The saturation field of the Hubbard model on a two-dimensional net with triangles, 10-rings and four sites per cell

Spin-½ electrons move on an infinite two-dimensional lattice with sites A, B, C and D in each cell. Each cell's bonds, with the far end's cell offset in brackets, are of four types:
  α: A–D, A–D(1,0)
  β: B–C
  γ: B–D, C–D
  δ: B–C(1,1)
Coordination numbers are 2 for A, 3 for B and C, and 4 for D.

  H = −Σ_bonds t T_ij + Σ_sites U d_i,

with T_ij = Σ_σ (c†_iσ c_jσ + h.c.), n_i = n_i↑ + n_i↓ and d_i = n_i↑ n_i↓. Here t = 1 and U = 2. There is n = 1 electron per site. A field adds −ω times the total Sᶻ. What is the least ω = ω_c at which the state with all spins up is a ground state?

Bounds are rounded outwards (lower ones down, upper ones up), and Lanczos's values of Δ up; a tiny safety margin can shift even round values. Percentages come from the printed bounds.

A lower bound on ω_c. The polarized state cannot hop, and is an eigenstate of H with energy 0 per site. If one flipped spin changes H by Δ, a dilute gas of them wins for ω < −Δ. Apply −S⁻_A − S⁻_B − S⁻_C + 2 S⁻_D, summed over the cells R with phase exp(ik·R) at k = (0, π). Lanczos's recursion from this state has the diagonal elements 0, 2, 1148/579, ≈1.9909, ≈2.0319 and squared couplings 80/7, 579/70, ≈6.5700, ≈7.9624. Numbers marked ≈ are rounded from exact fractions, which the later steps use. Two vectors give Δ = 1 − √(1 + 80/7) ≤ −2.5254, and further ones −3.1865, −3.3797 and −3.4668.
A larger basis has every configuration, up to translation, that H reaches in a few steps from a flip within one site. With 118 of them, the lowest Δ is about −3.408 at k = (0, 0), −3.466 at (0, π/2), −3.490 at (0, π), −3.280 at (2π/3, 2π/3), −3.207 at (π, 0), −3.207 at (π, π/2) and −3.204 at (π, π). At k = (0, π) the proved bounds are:
steps | configurations | ω_c is at least
1 | 16 | 2.6535
2 | 36 | 3.2438
3 | 66 | 3.4090
4 | 118 | 3.4900
6 | 270 | 3.5739
9 | 618 | 3.6055
10 | 766 | 3.6089
The flip can also fall apart. A hole at k = (0, π) changes H by at most −2.4494, and a distant down electron at k = (0, 0) by at most −1.1027, so ω_c ≥ 3.5521, which is no better.

An upper bound. Spread the terms of one cell of H − ωSᶻ − μ Σ n_i over equivalent places in a cluster operator h, or in several (I, II, …). The whole is then a positive sum of symmetric copies of these, so if all spins up is lowest in each, it is an exact ground state. The table has the least ω for which this was proved, with each type of term's total shared equally and with the shares optimized. In equal sharing, each of several clusters counts once for every symmetric copy that it has per cell. The equivalent sites are B ~ C. Sites are named by position, so B10 is site B of cell (1,0).
row | sites | bonds | equal weights | optimized | excess over 3.6089 | seconds
(a) | B00 D00; B00 C00; A00 D00; B00 C11 | 1γ; 1β; 1α; 1δ | 6.001 | 5.248 | 45% | 0.1
(b) | B00 C00 D00; A00 B00 D00; B00 D00 C11 | 1β 2γ; 1α 1γ; 1γ 1δ | 9.671 | 4.319 | 20% | 0.2
(c) | B00 C00 D00; A00 D00 D10; B00 C00 C11 | 1β 2γ; 2α; 1β 1δ | 8.648 | 4.200 | 16% | 0.2
(d) | A00 B00 C00 D00; B00 C00 D00 C11 | 1α 1β 2γ; 1β 2γ 1δ | 5.418 | 4.218 | 17% | 0.3
(e) | B00 C00 D00 C11; A00 D00 A10 D10 | 1β 2γ 1δ; 3α | 5.391 | 4.081 | 13% | 0.2
(f) | A00 B00 C00 D00 C11 | 1α 1β 2γ 1δ | 4.409 | 4.132 | 14% | 0.2
(g) | A00 A10 B10 C10 D10 C21 | 2α 1β 2γ 1δ | 4.346 | 4.049 | 12% | 0.6
(h) | A00 B00 C00 D00 B11 C11 D11 | 1α 2β 4γ 1δ | 5.413 | 4.070 | 13% | 3
(i) | B00 A01 A11 B11 C11 D11 C22 | 2α 1β 2γ 2δ | 4.846 | 4.000 | 11% | 2

Row (a), with sites numbered from 1 as listed, has bonds γ 12 in I, β 12 in II, α 12 in III and δ 12 in IV. At ω = 5.25 and μ = 1, take
  h on I = −2 T_12 + 1.851 d_1 + 2.29 d_2 − 0.926 n_1 − 1.145 n_2 − 3.5 Sᶻ_1 − 2.752 Sᶻ_2.
  h on II = −T_12 + 1.074(d_1 + d_2)/2 − 0.537(n_1 + n_2)/2 − 3.5(Sᶻ_1 + Sᶻ_2)/2.
  h on III = −2 T_12 + 2 d_1 − 0.29 d_2 − n_1 + 0.145 n_2 − 5.25 Sᶻ_1 − 2.498 Sᶻ_2.
  h on IV = −T_12 + 1.075(d_1 + d_2)/2 − 0.537(n_1 + n_2)/2 − 3.5(Sᶻ_1 + Sᶻ_2)/2.
All spins up has −5.197, −2.287, −4.729 and −2.287. With Sᶻ lower by ½, 1, 3/2, … the lowest levels exceed that by about 0.60, 0.001, 3.70, 6.25 on I; 0.14, 0.0006, 1.89, 3.50 on II; 0.0004, 0.001, 4.24, 7.75 on III; 0.14, 0.0008, 1.89, 3.50 on IV. So ω_c ≤ 5.25. The table's 5.248 has a separate certificate, not shown, with less rounded coefficients.

Row (c) has bonds β 12, γ 13 23 in I, α 12 13 in II and β 12, δ 13 in III. At ω = 4.21 and μ = 0.593, take
  h on I = −T_12 − 2(T_13 + T_23)/2 + 4(d_1 + d_2)/2 + 0.378 d_3 − 1.186(n_1 + n_2)/2 − 0.129 n_3 − 4.404(Sᶻ_1 + Sᶻ_2)/2 − 2.16 Sᶻ_3.
  h on II = −2(T_12 + T_13)/2 + 2 d_1 + 1.622(d_2 + d_3)/2 − 0.593 n_1 − 0.464(n_2 + n_3)/2 − 4.21 Sᶻ_1 − 2.05(Sᶻ_2 + Sᶻ_3)/2.
  h on III = −T_13 − 2.005 Sᶻ_1 − 0.005 Sᶻ_2 − 2.006 Sᶻ_3.
All spins up has −4.597, −4.187 and −2.008. The levels exceed that by about 0.001, 0.003, 0.12, 2.18, 4.39, 6.56 on I; 0.003, 0.005, 0.48, 0.85, 3.82, 6.26 on II; 0.003, 0.005, 0.008, 0.01, 2.01, 4.02 on III. So ω_c ≤ 4.21. The table's 4.200 has a separate certificate.

Row (f) has bonds α 14, β 23, γ 24 34, δ 25. At ω = 4.14 and μ = 0.908, take
  h = −2 T_14 − T_23 − 1.408 T_24 − 0.592 T_34 − T_25 + 2 d_1 + 3.189 d_2 + 0.619 d_3 + 0.192 d_5 + 2 d_4 − 0.908 n_1 − 1.7 n_2 + 0.169 n_3 − 0.285 n_5 − 0.908 n_4 − 4.14 Sᶻ_1 − 5.218 Sᶻ_2 − 1.587 Sᶻ_3 − 1.475 Sᶻ_5 − 4.14 Sᶻ_4.
All spins up has −11.912. The levels exceed that by about 0.003, 0.007, 0.12, 0.58, 1.42, 2.48, 5.67, 8.29, 12.82, 16.56. So ω_c ≤ 4.14. The table's 4.132 has a separate certificate.

Row (g) has bonds α 15 25, β 34, γ 35 45, δ 36. At ω = 4.05 and μ = 0.728, take
  h = −2(T_15 + T_25)/2 − T_34 − 1.381 T_35 − 0.619 T_45 − T_36 + 2(d_1 + d_2)/2 + 3.002 d_3 + 0.762 d_4 + 0.236 d_6 + 2 d_5 − 0.728(n_1 + n_2)/2 − 1.477 n_3 + 0.201 n_4 − 0.18 n_6 − 0.728 n_5 − 4.05(Sᶻ_1 + Sᶻ_2)/2 − 5.018 Sᶻ_3 − 1.573 Sᶻ_4 − 1.509 Sᶻ_6 − 4.05 Sᶻ_5.
All spins up has −11.012. The levels exceed that by about 0.11, 0.001, 0.002, 0.57, 1.25, 2.21, 3.23, 4.11, 6.30, 8.75, 13.01, 16.20. So ω_c ≤ 4.05. The table's 4.049 has a separate certificate.

Row (i) is best, and equal weights reach only 4.346. Result: 3.6089 ≤ ω_c ≤ 4. So no larger complex can lie more than 0.3911 per flip below the best of the trial states. The upper bound comes from row (i), by a separate certificate that is not shown.